Inner projections for two electrons on a sphere around a magnetic monopole, with screened Coulomb repulsion

Two electrons on a sphere that is pierced evenly by one flux quantum have H = ½(π₁² + π₂²) + V, with V = 2/(0.25r + r³) along the chord r, for unit radius. The π are kinetic momenta, every Landau level is kept, and there is no Zeeman term. E is the lowest level with total angular momentum 0, whose states are spatially antisymmetric.

Bounds are rounded outwards (lower ones down, upper ones up). Gaps come from the printed numbers.

Write the state as f(r) times the free state in the lowest Landau level. On f, H = 1/2 + K + V, and means ⟨…⟩ have the weight r³ on [0, 2]. Here Krᵏ = ¼k(k + 4) rᵏ − k(k + 2) rᵏ⁻², so Kr = −3/r + (5/4)r and Kr² = −8 + 3r². Its levels are 0, 3, 8, … ⟨Krᵏ⟩ = 0 and ⟨r⟩ = 8/5 give ⟨r⁻¹⟩ = 2/3, ⟨r²⟩ = 8/3, ⟨r³⟩ = 32/7, ⟨r⁴⟩ = 8, ⟨r⁵⟩ = 128/9, ⟨r⁶⟩ = 128/5 and ⟨r⁷⟩ = 512/11.

Schwarz's inequality gives V ≥ |g⟩⟨g|/⟨g²/V⟩ for any g. Choosing g = (K − ε)f makes this weaker repulsion solvable: it lifts as many of K's levels above ε as the quadratic form G = ⟨fg⟩ + ⟨g²/V⟩ has negative directions. Try f = 1 + (8/3)r, with Kf = −8/r + (10/3)r and 1/V = (0.25r + r³)/2:
⟨f²⟩ = ⟨1 + (16/3)r + (64/9)r²⟩ = 1 + 128/15 + 512/27 = 3847/135
⟨f Kf⟩ = ⟨−8/r − 64/3 + (10/3)r + (80/9)r²⟩ = −16/3 − 64/3 + 16/3 + 640/27 = 64/27
⟨(0.25r + r³)f²⟩ = ⟨(1/4)r + (4/3)r² + (25/9)r³ + (16/3)r⁴ + (64/9)r⁵⟩ = 2/5 + 32/9 + 800/63 + 128/3 + 8192/81 = 454894/2835
⟨(0.25r + r³)f Kf⟩ = ⟨−2 − (16/3)r − (43/6)r² − (172/9)r³ + (10/3)r⁴ + (80/9)r⁵⟩ = 102278/2835
⟨(0.25r + r³)(Kf)²⟩ = ⟨16/r + (152/3)r − (455/9)r³ + (100/9)r⁵⟩ = 32/3 + 1216/15 − 2080/9 + 12800/81 = 7552/405.
So G ≈ 11.694 − 64.573ε + 80.228ε², negative from 0.275 to 0.530. Hence E − 1/2 ≥ 0.529.

At ε = 0.549, one level must be lifted:
f = 1 + 5.4r − 0.64r²
g = −16.2/r + 4.571 + 3.7854r − 1.56864r²
⟨fg⟩ ≈ ⟨−16.2/r − 82.909 + 38.8368r + 15.9471r² − 10.8933r³ + 1.00393r⁴⟩ ≈ −30.811
⟨g²/V⟩ ≈ ⟨32.805/r − 18.5126 + 118.501r − 63.3714r² − 50.8779r³ + 41.2305r⁴ + 0.301952r⁵ − 5.93793r⁶ + 1.23032r⁷⟩ ≈ 30.777.
G ≈ −0.034 < 0, so E − 1/2 ≥ 0.549. Bazley's projection on 1, 2, 4, 8 and 16 of K's eigenfunctions gives 0.402, 0.510, 0.5452, 0.54948 and 0.549702.

Building f from the first n of 1, r, r², …, with Rayleigh–Ritz in the same, encloses E − 1/2. Gaps are relative to V's shift of this level, about 0.550.
n | lower | upper | gap | time
2 | 0.5427 | 0.5513 | 1.6% | 8 ms
3 | 0.54953 | 0.54974 | 0.038% | 10 ms
4 | 0.549654 | 0.549733 | 0.014% | 10 ms
6 | 0.5497100 | 0.5497182 | 0.0015% | 20 ms
8 | 0.549717553 | 0.549717600 | 8.5×10⁻⁶% | 30 ms
So 1.049717553 ≤ E ≤ 1.049717600.